Is there a complete gap above band 1 of a tetragonal lattice with space group P4/mmm?

An atom in the infinite continuum has H = −∇² + V with

V = 0.5 cos z − 0.3 (cos x cos z + cos y cos z).

The coordinates are the phases bᵢ·r of the cell's reciprocal basis, so ∇² = ∂x² + ∂y² + 0.75∂z², with energies in units of ħ²b₁²/2m. Reciprocal vectors G = (h, j, l) have integer entries, and |G|² = h² + j² + 0.75l². Bound Δ = min E₂(k) − max E₁(k), over the whole Brillouin zone of the primitive cell.

Bounds are rounded outwards (lower ones down, upper ones up), and squared distances are rounded up. Percentages and bounds on Δ come from the printed numbers, unless marked “before rounding” or “by slope”.

Term by term, V ≥ v = −(0.5×1 + 0.3×2) = −1.1. Treated as separate oscillators (uncertified), the wells give Δ ≈ 0.55.

well at (in units of π) | per primitive cell | V | curvatures κ | quanta √(2κ) | lowest level
(1, 1, 1) | 1 | −1.10 | 0.300, 0.300, 0.825 | 0.775, 0.775, 1.28 | 0.32
(0, 0, 0) | 1 | −0.10 | 0.0750, 0.300, 0.300 | 0.387, 0.775, 0.775 | 0.87

Symmetry and time reversal leave 1/16 of the zone, a polyhedron with corners Γ = (0, 0, 0), Z = (0, 0, 1/2), X = (1/2, 0, 0), R = (1/2, 0, 1/2), M = (1/2, 1/2, 0) and A = (1/2, 1/2, 1/2), where |k|² ≤ 11/16. Plane waves up to a cutoff give upper bounds. On the rest H(k) ≥ d(G) = (|G| − |k|max)² − 1.1. If every d exceeds 0.8, subtracting Σ V|G⟩⟨G|V/(d − 0.8) over them (Schur) gives a lower matrix, whose levels below 0.8 are lower bounds at every k. Where a coarse search puts the edges, the two matrices give:

G² up to | waves | least d | E₁ at A | E₂ at X
3 | 29 | (√4 − 0.829)² − 1.1 ≈ 0.3 | ≤ 0.2296, no lower bound | ≤ 0.1579, no lower bound
5.75 | 81 | (√6.75 − 0.829)² − 1.1 ≈ 2.0 | [0.1912, 0.1959] | [0.15368, 0.15417]
9.75 | 147 | (√10 − 0.829)² − 1.1 ≈ 4.3 | [0.194057, 0.194130] | [0.1540292, 0.1540326]

With 147 waves, the symmetry points and corners show that Δ ≤ 0.1541 − 0.194 = −0.0399:

k | levels for V = 0 | E₁ | E₂
Γ | 0, 3/4 (×2) | [−0.1794, −0.1793] | [0.6845, 0.6846]
Z | 3/16 (×2) | [−0.1390, −0.1389] | [0.3682, 0.3683]
X | 1/4 (×2) | [0.0006, 0.0007] | [0.1540, 0.1541]
R | 7/16 (×4) | [0.0286, 0.0287] | [0.2195, 0.2196]
M | 1/2 (×4) | [0.1741, 0.1743] | [0.3466, 0.3467]
A | 11/16 (×8) | [0.1940, 0.1942] | [0.3911, 0.3913]

In between, use that H(k) − |k|² is affine in k. Cut the domain into eight cells and freeze the lowest state of each centre. Its energy is at least E₁ and convex in k, so the corners prove E₁ ≤ 0.3161:

corners (worst 6 cells) | top Ritz value there
(1/4, 1/4, 1/4), X, R, A | 0.0087, 0.0835, 0.0828, 0.3161
(1/4, 1/4, 1/4), (1/2, 1/4, 1/4), M, A | 0.0147, 0.0974, 0.2641, 0.3065
(1/4, 1/4, 1/4), (1/4, 1/4, 1/2), R, A | 0.0019, −0.0101, 0.0799, 0.3003
Γ, X, M, (1/4, 1/4, 1/4) | −0.1584, 0.0531, 0.2898, −0.0261
(1/4, 1/4, 1/4), X, M, (1/2, 1/4, 1/4) | 0.0075, 0.0328, 0.2579, 0.0983
Γ, X, R, (1/4, 1/4, 1/4) | −0.1435, 0.0655, 0.1635, −0.0387

For E₂, cut the domain afresh, and in each cell add to the lower matrix a large multiple of the projector on the centre's lowest state. That has rank one, so the least eigenvalue μ is still at most E₂. For any point c, μ − |k − c|² is concave in k, so its least value at the corners bounds the whole cell. With rounded entries this gives E₂ ≥ 0.0968:

corners (worst 6 cells) | μ there | c | squared distance to c | least difference
(1/4, 1/4, 1/4), X, M, A | 0.4251, 0.1385, 0.2872, 0.3236 | (0.5, 0.14, 0.14) | 0.0837, 0.0343, 0.1443, 0.2268 | 0.0968
(1/4, 1/4, 1/4), X, R, A | 0.4208, 0.1399, 0.2023, 0.3120 | (0.5, 0.14, 0.17) | 0.0794, 0.0413, 0.1013, 0.2113 | 0.0986
Γ, X, (1/4, 1/4, 0), (1/4, 1/4, 1/4) | 0.6838, 0.1002, 0.4398, 0.4549 | X | 0.2500, 0, 0.1250, 0.1719 | 0.1002
Γ, X, (1/4, 0, 1/4), (1/4, 1/4, 1/4) | 0.6833, 0.1005, 0.4137, 0.4553 | X | 0.2500, 0, 0.1094, 0.1719 | 0.1005
(1/4, 1/4, 0), X, M, (1/4, 1/4, 1/4) | 0.4354, 0.1181, 0.2661, 0.4582 | (0.5, 0.1, 0) | 0.0850, 0.0100, 0.1600, 0.1319 | 0.1061
(1/4, 0, 1/4), X, (1/2, 0, 1/4), (1/4, 1/4, 1/4) | 0.4080, 0.1191, 0.1437, 0.4587 | (0.5, 0, 0.06) | 0.0896, 0.0027, 0.0271, 0.1521 | 0.1164

Conversely, E₁ ≥ 0.194057 at A and E₂ ≤ 0.1540326 at X, so Δ ≤ −0.0400244. The slack is the distance to that, as a share of its size. Now bisect the worst cell repeatedly, each half keeping its parent's bound if that is better. Here the corner values and distances aren't rounded. For comparison, the last column uses only that √(E + 1.1) has slope at most 1 in k, with at least as many cells.

cells | max E₁ ≤ | min E₂ ≥ | Δ ≥ | slack | time | Δ ≥, by slope
3 + 3 | 0.4057 | 0.0800 | −0.3257 | 714% | 55 ms | −1.7806
8 + 8 | 0.3161 | 0.0993 | −0.2168 | 442% | 0.2 s | −1.2839
40 + 40 | 0.2239 | 0.1426 | −0.0813 | 103% | 1.1 s | −0.6792
200 + 200 | 0.19425 | 0.15393 | −0.04032 | 0.74% | 5.6 s | −0.3069

So −0.04032 ≤ Δ ≤ −0.0400244, and the bands overlap. Before rounding, the cutoff's uncertainty in the two levels behind the upper bound makes up 26% of this interval. Discarding the cells whose bounds rule them out puts the maximum within 0.25 of A, up to symmetry.

The same proof at other depths gives:

V scaled by | max E₁ | min E₂ | Δ
0.5 | [0.4613, 0.4619] | [0.2245, 0.2256] | [−0.2374, −0.2357]
1 | [0.194057, 0.19425] | [0.15393, 0.1540326] | [−0.04032, −0.0400244]
1.5 | [−0.1037, −0.1029] | [0.0404, 0.0406] | [0.1433, 0.1443]
2 | [−0.4244, −0.4224] | [−0.1088, −0.1085] | [0.3136, 0.3159]

The gap opens between 1 and 1.5 times this depth.